Two-sided bounds on the π ionization energies of cyclooctatetraene

Cyclooctatetraene, C₈H₈, is the planar ring CH–CH–CH–CH–CH–CH–CH–CH, numbered 1 to 8 in that order. The ring atoms lie on a circle in the yz plane, with z pointing from its centre to the middle of C1–C2 and numbers increasing from +z towards +y, and outside bonds are radial. Its bonds, and their symmetric copies, are C1–C2 = 1.35, C2–C3 = 1.47 and C–H = 1.09 Å. Ĥ is the Coulomb Hamiltonian of 8 π electrons (48 more are frozen) in 8 orbitals: π₁² π₂² π₃² π₄² of Hartree–Fock (RHF) in cc-pVDZ, and the 4 virtual π combinations closest to the STO-3G space. Its rounded integrals define a finite-basis problem, not the continuum one. Energies are in eV, with totals counted from E(RHF) = −307.525 Eh. The Fock levels are π₁ −13.12, π₂ −10.91, π₃ −10.91, π₄ −7.13, π₅ 3.07, π₆ 8.85, π₇ 8.85 and π₈ 12.69. Percentages are uncertified weights of vectors in excitations i → a of the RHF determinant (only the largest are listed).

ψ is the lowest of 468 ¹Ag states (in D₂h). Bound the vertical ionization energies I₁ ≤ I₂ ≤ …, counted within each symmetry, to ²B₃u and ²B₂g states of C₈H₈⁺ in the same orbitals, with trial spaces of up to n + 1 holes and n particles (1h, 2h1p, …) and sharp floors under higher levels. Bounds are rounded outwards. Widths are taken from the printed bounds; other table entries, intermediate steps and diagnostics use unrounded values.

As exceptions, the intervals for I + ε and comparisons between bounds come from the printed numbers. In the tables, the Ritz value θ₁ is an upper bound, and so is rounded up.

A converged Temple bound fixes ψ's energy at −2.8861. Counted from there, Ritz values θ_j are upper bounds on I_j. Let W be the Gram matrix of their residuals, with W₁₁ = σ₁². Let β_m be level m + 1, rounded down after an untimed diagonalization and proved by a Cholesky factorization, so that I_(m+1) ≥ β_m. If θ_m < β_m, the eigenvalues of the m×m matrix θ_j δ_jk − W_jk/√((β_m − θ_j)(β_m − θ_k)) are lower bounds on I₁ to I_m (Lehmann; Temple for m = 1).

²B₃u has 588 states, beginning with 89% π₄ hole, 73% π₁ hole, 42% π₁ π₄² → π₅² and 41% π₂ π₃ → π₅, and β₁ = 12.62, β₂ = 16.74 and β₃ = 17.39. The bare π₄ hole has θ = 7.127 + 2.886, and 14% of its variance is from 2h1p terms; its largest part is 7.4% π₁ π₂ π₄ → π₅ π₇. At 3h2p, θ₁ = 7.832, θ₂ = 12.996, W₁₁ = 5.812, W₂₂ = 10.29 and |W₁₂| = 0. Temple gives I₁ ≥ 7.832 − 5.812/(12.62 − 7.832) ≈ 6.61. For m = 2 the diagonal is 7.832 − 5.812/8.908 = 7.18 and 12.996 − 10.29/3.744 = 10.25, so I₁ ≥ 7.17 and I₂ ≥ 10.24.
space | size | ms | θ₁ | σ₁ | I₁ ≥ (m = 1) | I₁ ≥ (m = 2) | I₁ ≥ (m = 3) | I₂ without β₁
1h | 2 | 0.6 | 10.02 | 6.94 | −8.45 | −57.24 | – | [2.85, 16.01]
2h1p | 14 | 0.6 | 9.57 | 6.22 | −3.08 | −4.51 | – | [4.17, 14.68]
3h2p | 104 | 1 | 7.84 | 2.41 | 6.61 | 7.17 | – | [10.24, 13.00]
4h3p | 290 | 3 | 7.77 | 1.89 | 7.02 | 7.36 | −9.38 | [11.67, 12.74]
5h4p | 486 | 9 | 7.681 | 0.397 | 7.648 | 7.662 | 7.663 | [12.535, 12.630]
6h5p | 568 | 13 | 7.6785 | 0.256 | 7.6652 | 7.6712 | 7.6717 | [12.600, 12.623]
At 6h5p, m = 3 is 2.0 times as tight as Temple. At 4h3p, m = 3 is 23 times looser than Temple.

²B₂g has 588 states, beginning with 82% π₃ hole, 47% π₂ π₄ → π₅, 43% π₂ π₄ → π₅ and 41% π₃ π₄² → π₅², and β₁ = 13.19, β₂ = 14.87 and β₃ = 16.52. The bare π₃ hole has θ = 10.910 + 2.886, and 16% of its variance is from 2h1p terms; its largest part is 10% π₂ π₃ π₄ → π₅ π₇. At 3h2p, Temple gives I₁ ≥ 11.161 − 2.862²/(13.19 − 11.161) ≈ 7.12.
space | size | ms | θ₁ | σ₁ | I₁ ≥ (m = 1) | I₁ ≥ (m = 2) | I₁ ≥ (m = 3)
1h | 1 | 0.4 | 13.80 | 7.24 | – | – | –
2h1p | 17 | 0.6 | 12.91 | 6.32 | −129 | – | –
3h2p | 103 | 1 | 11.17 | 2.86 | 7.12 | −18.86 | −12.72
4h3p | 294 | 3 | 11.02 | 2.04 | 9.10 | 9.93 | 9.87
5h4p | 485 | 14 | 10.912 | 0.544 | 10.781 | 10.836 | 10.858
6h5p | 571 | 13 | 10.908 | 0.305 | 10.866 | 10.884 | 10.890
At 5h4p, m = 3 is 2.4 times as tight as Temple. At 3h2p, m = 2 is 7.4 times looser than Temple.

The best bounds, including those from β, compare with Koopmans' theorem (ε is the Fock level, as rounded) as follows, for the distinct tabulated levels enclosed to within 2 eV:
state | largest part | I | width/I | Koopmans' −ε | I + ε
1 ²B₃u | 89% π₄ hole | [7.6717, 7.6785] | 0.089% | 7.13 | [0.5417, 0.5485]
1 ²B₂g | 82% π₃ hole | [10.890, 10.908] | 0.17% | 10.91 | [−0.020, −0.002]
2 ²B₃u | 73% π₁ hole | [12.62, 12.623] | 0.024% | 13.12 | [−0.500, −0.497]